Weighted clusters for the spin-1/2 XXZ model on a bond-depleted simple cubic lattice, J = (0.2, 1), Δ = −0.5

Spins 1/2 sit on an infinite simple cubic lattice with 1/2 of its bonds removed. Its 3D cell has eight sites (A1 to A4, B1 to B4), and B2(1,0,1) is B2 shifted by (1,0,1) cells. Each cell's twelve bonds form two symmetry classes:
class 1, J₁ = 0.2: A1–A2, A1–A4, A2–A3, A3–A4 (making squares)
class 2, J₂ = 1: A1–B2(1,0,1), A1–B3, A2–B1, A2–B4(1,0,0), A3–B2, A3–B3(1,−1,0), A4–B1(1,−1,1), A4–B4 (making chains)
H = Σ J (SˣᵢSˣⱼ + SʸᵢSʸⱼ + Δ SᶻᵢSᶻⱼ) counts each bond once, with Δ = −0.5 and ħ = 1. Bound the ground-state energy per site, e.

Bounds are rounded outwards (lower ones down, upper ones up), and a tiny safety margin can shift even round values. Gaps and percentages come from the printed numbers.

Let t₁, t₂ be the means of ⟨SˣSˣ + SʸSʸ⟩ over each class and z₁, z₂ those of ⟨SᶻSᶻ⟩ over each class. Then e = 0.1 t₁ + t₂ − 0.05 z₁ − 0.5 z₂. One bond splits by its total Sᶻ, with levels −0.075, 0.125, −0.025 in class 1; −0.375, 0.625, −0.125 in class 2. Term by term, e ≥ −(1/2) × 0.075 − 0.375 = −0.4125.

Any state bounds e from above. These repeat a unit along the given cell vectors, perhaps with commuting or disjoint gates on top, so that interval arithmetic can evaluate them on the infinite lattice.
optimized unit | repeated by | e ≤
eight unentangled spins | (1,0,0) (0,1,0) (0,0,1) | −0.275 + 10⁻⁶
eight spins with 12 commuting gates exp(−iθSᶻSᶻ), one a bond, in local axes | (1,0,0) (0,1,0) (0,0,1) | −0.2876
two 12-site clusters | (1,0,0) (1,−2,1) (0,1,1) | −0.2901
two 12-site clusters joined by two 4-site gates | (1,0,0) (1,−2,1) (0,1,1) | −0.2919

For Anderson's cluster bound, spread one cell's total couplings, 0.8 for t₁, 8 for t₂, −0.4 for z₁ and −4 for z₂, over the matching terms in a cluster, to make an operator W. Averaged over its symmetry copies, ⟨W⟩ = 8e in the ground state, so e ≥ λ/8 for its lowest eigenvalue λ. The weights can be tuned, and other terms added with weights that cancel over equivalent places, since neither changes that average. These are six of 50 clusters tried with tuned weights, each the best trade-off of bound and simplicity in its size range, except V, picked as a weaker contrast:
I, B1 with its two neighbours and three further sites: B1, A2, A4(−1,1,−1), B4(−1,1,−1), A1(−1,1,−1), A3(−1,1,−1)
II, A1 with its four neighbours and two further sites: A1, A2, A4, B3, B2(1,0,1), A3(−1,1,0), A3(1,0,1)
III, A1 with its four neighbours and four further sites: A1, A2, A4, B3, B2(1,0,1), A3(−1,1,0), A3(1,0,1), B2(−1,1,0), B3(2,−1,1)
IV, A1 with its four neighbours and six further sites: A1, A2, A4, B3, B2(1,0,1), A3(−1,1,0), A3(1,0,1), B2(−1,1,0), B3(2,−1,1), A1(2,−1,1), A1(−2,1,−1)
V, a class-1 square with its eight neighbours: A1, A2, A3, A4, B1, B2, B3, B4, B4(1,0,0), B2(1,0,1), B3(1,−1,0), B1(1,−1,1)
VI, A1 with its four neighbours and nine further sites: A1, A2, A4, A3, B3, B2(1,0,1), A3(−1,1,0), A3(1,0,1), B2, B3(1,−1,0), B2(−1,1,0), B3(2,−1,1), A1(2,−1,1), A1(−2,1,−1)

The table has certified lower bounds on e, with the number of free weights in brackets. The gap is from a row's best bound to the best trial state's energy, relative to that energy's magnitude, 0.2919.
cluster | sites | bonds by class | equal weights | tuned weights | added pair terms | added four-site terms | gap | seconds
I | 6 | 2+3 | −0.3168 | −0.3117 (4) | −0.3106 (6) | −0.3106 (17) | 6.4% | 0.3
II | 7 | 2+4 | −0.3106 | −0.3053 (2) | none free | none free | 4.6% | 0.2
III | 9 | 2+6 | −0.3070 | −0.3015 (4) | −0.3014 (8) | −0.3014 (30) | 3.3% | 0.6
IV | 11 | 2+8 | −0.3058 | −0.3000 (6) | −0.2999 (18) | not run | 2.7% | 0.9
V | 12 | 4+8 | −0.3117 | none free | none free | none free | 6.8% | 0.4
VI | 14 | 4+10 | −0.3071 | −0.2998 (10) | −0.2982 (32) | not run | 2.2% | 10
On VI, tuned weights close 48% of the gap from −0.3071 and added pair terms 11%. The 11 sites of IV beat the 12 of V by 0.0118.

Number the sites of IV from 1 to 11. Each row's terms share its weight evenly.
for | terms | equal weight | mean in a ground state of that W | tuned weight
t₁ | 1–2, 1–3 | 0.8 | −0.281 | 0.8
t₂ | 1–4, 1–5 | 2 | −0.284 | 3.5
t₂ | 4–6, 5–7 | 2 | −0.323 | 2.7
t₂ | 6–8, 7–9 | 2 | −0.288 | 1.4
t₂ | 8–11, 9–10 | 2 | −0.385 | 0.4
z₁ | 1–2, 1–3 | −0.4 | −0.038 | −0.4
z₂ | 1–4, 1–5 | −1 | −0.049 | −1.5
z₂ | 4–6, 5–7 | −1 | −0.081 | −1.6
z₂ | 6–8, 7–9 | −1 | −0.058 | −0.7
z₂ | 8–11, 9–10 | −1 | −0.136 | −0.2
Equal weights let t₂ be −0.385 on 8–11 but −0.284 on the equivalent 1–4. Tuning gives these two terms the weights 0.20 and 1.8, and both means become −0.309 in a mixture of the tuned W's lowest states. For total Sᶻ = 1/2, 3/2, 5/2, 7/2, 9/2, W's lowest levels are −2.4002, −2.3645, −2.2768, −2.0963, −1.7595, and no other sector goes below the least of them. With these rounded weights, interval Cholesky factorization proves W ≥ −2.4003, so e ≥ −0.3001. The table's −0.3000 comes from a separate certificate, with the weights tuned to seven decimals.

The best lower bound is the table's entry for VI with added pair terms, whose certificate isn't printed. So −0.2982 ≤ e ≤ −0.2919, which is 0.0169 to 0.0232 below the unentangled state's −0.275. Quantum Monte Carlo on 1152 sites at temperature 1/40 gives an uncertified −0.2928 ± 0.0001, 86% of the way from the lower bound to the upper.
uncertified mean | optimum of cluster VI | best trial state | difference × coefficient in e
t₁ | −0.2477 | −0.2076 | 0.0040
t₂ | −0.3063 | −0.3002 | 0.0061
z₁ | −0.0192 | 0.0000 | −0.0010
z₂ | −0.0640 | −0.0580 | −0.0030
The last column adds up to 0.0061, which differs from cluster VI's gap of 0.0063 owing to rounding.

Retuning cluster IV, without added terms, at other values of Δ gives these bounds, beside its uncertified means:
Δ | e ≥ | t₁ | t₂ | z₁ | z₂
−1.1 | −0.3026 | 0.00 | 0.00 | 0.25 | 0.25
−0.9 | −0.2782 | −0.27 | −0.28 | −0.02 | −0.03
−0.7 | −0.2875 | −0.27 | −0.30 | −0.02 | −0.05
−0.3 | −0.3152 | −0.25 | −0.32 | −0.02 | −0.08
−0.1 | −0.3326 | −0.23 | −0.32 | −0.02 | −0.09
0.3 | −0.3737 | −0.21 | −0.32 | −0.02 | −0.11
Used as a trial state at another Δ, the original ground state has energy e + (0.1 z₁ + z₂)(Δ + 0.5), which can't be below that row's bound. Since e ≤ −0.2919, Δ = −0.1 gives 0.1 z₁ + z₂ ≥ (−0.3326 + 0.2919)/0.4 ≥ −0.102 and Δ = −0.9 gives 0.1 z₁ + z₂ ≤ (−0.2782 + 0.2919)/(−0.4) ≤ −0.034.